Band bottom of a centred rectangular array of quantum dots with plane group c2mm

A particle in the infinite continuum has H = −∇²/(4π²) + V. The cell is spanned by perpendicular vectors of lengths 1 and 1.25, with the extra translation (1/2, 1/2). With centres in fractional coordinates, V = −0.6 in squares of side 0.32 (parallel to the axes) centred at (0, 0.3) and (0, 0.7); and V = 0 elsewhere. Bound its least energy E₀.

Bounds are rounded outwards (lower ones down, upper ones up), and each term in a sum's upper bound is rounded up. Percentage widths come from the printed numbers.

The squares fill f = 4×0.32²/1.25 ≈ 0.32768 of the cell. So ⟨V⟩ ≈ −0.19661, its variance is σ² ≈ 0.07931, and −0.6 ≤ E₀ ≤ −0.1966. Wave vectors are listed in the reciprocal basis, so exp(2πi G·r) is periodic for integers G = (h, j) with h + j even, and |G|² = h² + 0.64j². The ground state is periodic, and every wave but the constant has kinetic energy t = |G|² ≥ 1.64. Temple's bound is ⟨V⟩ − σ²/(1.64 − 0.6 − ⟨V⟩) ≥ −0.2608. Capping all those t at 1.64 lowers H to 1.64 + V minus 1.64 times the projector on the constant. So E is a lower bound if 1.64 + V − E is positive, with harmonic mean at least 1.64. At E = −0.25 that mean is 1/(0.32768/1.29 + 0.67232/1.89) ≈ 1.64004.

The Fourier coefficients are V(G) = V f F S, where F is the product of sin x/x at x = π × side × each Cartesian component of G, and S is the mean of exp(−2πi G·r) over the centres. Let w sum |V(G)|² over a set of equivalent G, so that by Parseval the w total σ². Off the constant, H ≥ t − 0.6, so by the Schur complement any E below 1.04 with Σ w/(t − 0.6 − E) ≤ ⟨V⟩ − E is a lower bound. Try E = −0.2203, with F and w calculated from unrounded values:

G | count | t | F | S | w | w/(t − 0.3797) ≤
(1, 1) | 4 | 1.64 | 0.752 | −0.309 | 0.008354 | 0.00663
(0, 2) | 2 | 2.56 | 0.621 | −0.809 | 0.01953 | 0.00896
(2, 0) | 2 | 4 | 0.450 | 1 | 0.01566 | 0.00433
(2, 2) | 4 | 6.56 | 0.280 | −0.809 | 0.007910 | 0.00128
(1, 3) | 4 | 6.76 | 0.232 | 0.809 | 0.005439 | 0.00086
(3, 1) | 4 | 9.64 | 0.037 | −0.309 | 2.05×10⁻⁵ | 0.00001
(0, 4) | 2 | 10.24 | −0.023 | 0.309 | 4.05×10⁻⁶ | 0.00001
(2, 4) | 4 | 14.24 | −0.011 | 0.309 | 1.64×10⁻⁶ | 0.00001

The remaining 0.0224, or 28% of σ², has t ≥ 14.76 and adds at most 0.00156. The total, 0.02365, is under ⟨V⟩ − E ≥ 0.02369, so E₀ ≥ −0.2203, which beats −0.25.

Now keep all waves below t = Λ, and write [g] for a function's matrix in them. Schur's bound subtracts ([V²] − [V]²)/(Λ − 0.6 − E) from [V]. Capping the kinetic energy at Λ replaces [V] by [1/(Λ + V − E)]⁻¹ − Λ + E, since a positive g is at least [1/g]⁻¹. Either way, E is a lower bound if t plus that matrix has no eigenvalue below E.

waves | Λ | Ritz (upper) | Schur | capped | width/(⟨V⟩ − E₀) | time
1 | 1.64 | −0.196 | −0.258 | −0.250 | 270% | 4 ms
9 | 6.56 | −0.2133 | −0.2200 | −0.2196 | 32% | 4 ms
23 | 14.2 | −0.2159 | −0.2176 | −0.2176 | 8.5% | 5 ms
67 | 36 | −0.21649 | −0.21686 | −0.21686 | 1.9% | 11 ms
199 | 102 | −0.216580 | −0.216658 | −0.216657 | 0.39% | 60 ms
593 | 306 | −0.216600 | −0.216616 | −0.216616 | 0.080% | 0.7 s

So −0.216616 ≤ E₀ ≤ −0.216600. The table's percentages take ⟨V⟩ − E₀ as 0.01999. From 67 waves on, the width falls about as Λ^−1.5. The Ritz state has kinetic energy 0.021, and 40% of its weight in the squares, which fill 33%.

Second-order perturbation theory has Σw/t ≈ 0.00509 + 0.00763 + 0.00392 + 0.00121 + 0.00080 + 2×10⁻⁶ + 4×10⁻⁷ + 1×10⁻⁷, plus at most 0.00152. Its energy, in [−0.2168, −0.2152], isn't placed on either side of E₀ by these bounds.

At other strengths:

V scaled by | ⟨V⟩ | capped, one wave | E₀ from 199 waves
−1 | 0.1966 | 0.1546 | [0.17809, 0.17817]
0.25 | −0.0492 | −0.0523 | [−0.05038, −0.05036]
1 | −0.1966 | −0.2500 | [−0.216657, −0.216580]
4 | −0.7864 | −1.5776 | [−1.1186, −1.1172]